Energy bounds for the spin-3/2 Heisenberg chain with copper-mean bonds

An infinite chain has spins Sₙ of length 3/2 (ħ = 1). A bond of type A adds Sₙ·Sₙ₊₁ to H, and one of type B adds 0.5 Sₙ·Sₙ₊₁. The letters are those of the infinite word that A → ABB, B → A generates. Bound the ground-state energy per site, e.

Bounds are rounded outwards (lower ones down, upper ones up). Gaps come from the printed bounds.

The word begins ABBAAABBABBABBAAABBAAABB. The letter counts transform by [[1, 1], [2, 0]], with leading eigenvalue 2, so A and B have frequencies 1/2 and 1/2. Counting longer words in the substituted ones gives theirs likewise. Share each term equally among the windows of three spins that hold it. H is the sum of the windows' operators, so e is at least the mean of their lowest levels.

bonds | frequency | operator | lowest level
AA | 1/4 | 0.5 S₁·S₂ + 0.5 S₂·S₃ | −3
AB | 1/4 | 0.5 S₁·S₂ + 0.25 S₂·S₃ | −2.2953
BA | 1/4 | 0.25 S₁·S₂ + 0.5 S₂·S₃ | −2.2953
BB | 1/4 | 0.25 S₁·S₂ + 0.25 S₂·S₃ | −1.5

So e ≥ −2.2727.

On four spins equal shares give −2.3096. Shares may depend on the word, if they still add up along the chain. These optimized and rounded ones do better:

bonds | frequency | operator | lowest level
AAA | 1/8 | 0.25 S₁·S₂ + 0.5 S₂·S₃ + 0.25 S₃·S₄ | −3
AAB | 1/8 | 0.25 S₁·S₂ + 0.5 S₂·S₃ + 0.25 S₃·S₄ | −3
ABB | 1/4 | 0.25 S₁·S₂ + 0.25 S₂·S₃ | −1.5
BAA | 1/8 | 0.25 S₁·S₂ + 0.5 S₂·S₃ + 0.25 S₃·S₄ | −3
BAB | 1/8 | 0.25 S₁·S₂ + 0.5 S₂·S₃ + 0.25 S₃·S₄ | −3
BBA | 1/4 | 0.25 S₂·S₃ + 0.25 S₃·S₄ | −1.5

So e ≥ −2.2500.

From above, cut the chain into blocks in symmetrized ground states, so that cut bonds average to zero. For example, open blocks have ground energies −3.750 for A, −1.875 for B, −9.181 for AAA, −7.553 for AAB, −6.286 for ABB and −6.000 for BAB. Optimized cuts give e ≤ −1.406 for blocks of up to 2 spins, −1.817 for 4, −1.955 for 6 and −1.996 for 8. With up to six, the main blocks are BAAAB (38% of the spins), AAA (25%) and ABBAB (19%). After 10 substitutions A and B become blocks of 1365 and 683 spins that tile the chain with the frequencies of A and B. On them, matrix-product states of bond dimension 16 have energies of at most −2916.75 and −1458.45, so the mean energy over the mean length gives e ≤ −2.136.

In the optimized lower bounds below, each window may pass to the next any operator on their common spins, which can beat the shares printed above. A gap is the distance to −2.136, as a fraction of |e| ≈ 2.136.

spins | words | equal shares | gap | optimized | gap | time
3 | 4 | −2.2727 | 6.4% | −2.2727 | 6.4% | 0.3 s
4 | 6 | −2.3096 | 8.1% | −2.2500 | 5.3% | 0.8 s
5 | 7 | −2.218 | 3.8% | −2.183 | 2.2% | 3 s

Hence −2.183 ≤ e ≤ −2.136. The lower bound comes from the optimized windows of five spins in this table, by a separate certificate that is not printed.